Three lower bounds compared for a sech-type well in three-dimensional hyperbolic space

(a) A particle in three-dimensional hyperbolic space of curvature −1 has H = −∇² + V with V = −sech²r − 36 sech⁴r (ħ²/2m = 1), where r is the distance from a fixed point. E₀ is its lowest energy. Bound E₀ by a solvable potential, by a factorization and by Temple's inequality.
(b) As in (a), with V = −6 sech²r − 36 sech⁴r.

Bounds are rounded outwards (lower ones down, upper ones up), and energy variances are rounded up. Gaps, percentages and ratios of misses come from the rounded numbers as printed.

(a) The ground state has no node, so work among radial states. Here ∇²ψ = ψ″ + 2ψ′ coth r, with weight sinh²r. Put y = sech²r ∈ (0, 1], so that y′ = −2y tanh r, tanh²r = 1 − y and V = −y − 36y².

The Pöschl–Teller potential V₀ = −143y/4 has levels eₙ = 1 − (9/2 − 2n)² for n < 9/4, and a continuum from 1. Since
  V − V₀ + 5/4 = 5/4 + 139y/4 − 36y² = (1 − y)(5/4 + 36y) ≥ 0
min–max gives E₀ ≥ −77/4 − 5/4 = −41/2.

For real W(r), integrating ‖ψ′ + Wψ‖² by parts gives H = A†A + U, with A = d/dr + W and U = V + div W − W², where div W = W′ + 2W coth r. As A†A ≥ 0, E₀ ≥ inf U, and a number lies under U if the difference can be written with no negative term. With W = (a + by) tanh r, U = 2a − a² + (a² − 2ab + a − 1)y + (2ab − b² + 3b − 36)y² + b²y³, and inf U is largest near a = 4.98 and b = 2.47. For W = (149/30 + 5y/2) tanh r,
  div W = 149/15 + 149y/30 + 15y²/2 and W² = 22201/900 + 149y/900 − 223y²/12 − 25y³/4
  U = −13261/900 + 3421y/900 − 119y²/12 + 25y³/4
  U + 1114/75 = 107/900 + 3421y/900 − 119y²/12 + 25y³/4 = (y − 4/5)²(1/12 + 25y/4) + (59/900)(1 − y) ≥ 0
so E₀ ≥ −1114/75 > −14.854.

Let E₁ be the bottom of the rest of the spectrum in this sector. With the same comparison to V₀ = −143y/4, min–max gives E₁ ≥ −21/4 − 5/4 = −13/2. If E₁ ≥ ρ, then (H − E₀)(H − ρ) ≥ 0, so a state of mean energy η < ρ and variance σ² gives Temple's bounds η − σ²/(ρ − η) ≤ E₀ ≤ η.

For ψ = φ = sech⁷r, (H + 35)ψ = (55y − 36y²)φ. Averaging over the normalized φ², ⟨yⁿ⁺¹⟩/⟨yⁿ⟩ = 2(n + 6)/(2n + 15), so ⟨y⟩ = 4/5, ⟨y²⟩ = 56/85, ⟨y³⟩ = 896/1615 and ⟨y⁴⟩ = 768/1615. Then
  (ψ, (H + 35)ψ) = ⟨55y − 36y²⟩ = 44 − 2016/85 = 1724/85
  ‖(H + 35)ψ‖² = ⟨3025y² − 3960y³ + 1296y⁴⟩ = 33880/17 − 709632/323 + 995328/1615 = 665768/1615
so η = −35 + 1724/85 = −1251/85 and σ² = 665768/1615 − (1724/85)² < 0.867. Thus E₀ ≥ −1251/85 − 0.867/(−13/2 + 1251/85) > −14.824.

So −14.824 ≤ E₀ ≤ −14.717, a gap of 0.68% of the binding energy (15.8 below the continuum at 1). Numerically (uncertified) E₀ ≈ −14.7523. On the same scale the lower bounds −20.500, −14.854 and −14.824 miss it by 36%, 0.64% and 0.45%, and the upper by 0.22%. Here Temple's inequality comes 0.1017/0.0717 ≈ 1.4 times closer than the factorization.

(b) Put y = sech²r ∈ (0, 1], so that y′ = −2y tanh r, tanh²r = 1 − y and V = −6y − 36y².

The Pöschl–Teller potential V₀ = −42y has levels eₙ = 1 − (5 − 2n)² for n < 5/2, and a continuum from 1. Since
  V − V₀ = 36y − 36y² = 36y(1 − y) ≥ 0
min–max gives E₀ ≥ −24.

With W = (a + by) tanh r, U = 2a − a² + (a² − 2ab + a − 6)y + (2ab − b² + 3b − 36)y² + b²y³, and inf U is largest near a = 5.45 and b = 2.33. For W = (163/30 + 7y/3) tanh r,
  div W = 163/15 + 163y/30 + 7y² and W² = 26569/900 − 3749y/900 − 896y²/45 − 49y³/9
  U = −16789/900 + 3239y/900 − 409y²/45 + 49y³/9
  U + 753/40 = 307/1800 + 3239y/900 − 409y²/45 + 49y³/9 = (49/9)y(y − 17/20)² + (1 − y)(121/720 − y/6) + 1/400 ≥ 0
so E₀ ≥ −753/40 = −18.825.

With the same comparison to V₀ = −42y, min–max gives E₁ ≥ −8.

For ψ = φ = sech⁷r, (H + 35)ψ = (50y − 36y²)φ. Averaging over the normalized φ², ⟨yⁿ⁺¹⟩/⟨yⁿ⟩ = 2(n + 6)/(2n + 15), so ⟨y⟩ = 4/5, ⟨y²⟩ = 56/85, ⟨y³⟩ = 896/1615 and ⟨y⁴⟩ = 768/1615. Then
  (ψ, (H + 35)ψ) = ⟨50y − 36y²⟩ = 40 − 2016/85 = 1384/85
  ‖(H + 35)ψ‖² = ⟨2500y² − 3600y³ + 1296y⁴⟩ = 28000/17 − 645120/323 + 995328/1615 = 429728/1615
so η = −35 + 1384/85 = −1591/85 and σ² = 429728/1615 − (1384/85)² < 0.971. Thus E₀ ≥ −1591/85 − 0.971/(−8 + 1591/85) > −18.809.

So −18.809 ≤ E₀ ≤ −18.717, a gap of 0.47% of the binding energy (19.7 below the continuum at 1). Numerically (uncertified) E₀ ≈ −18.7421. On the same scale the lower bounds −24.000, −18.825 and −18.809 miss it by 27%, 0.42% and 0.34%, and the upper by 0.13%. Here Temple's inequality comes 0.0829/0.0669 ≈ 1.2 times closer than the factorization.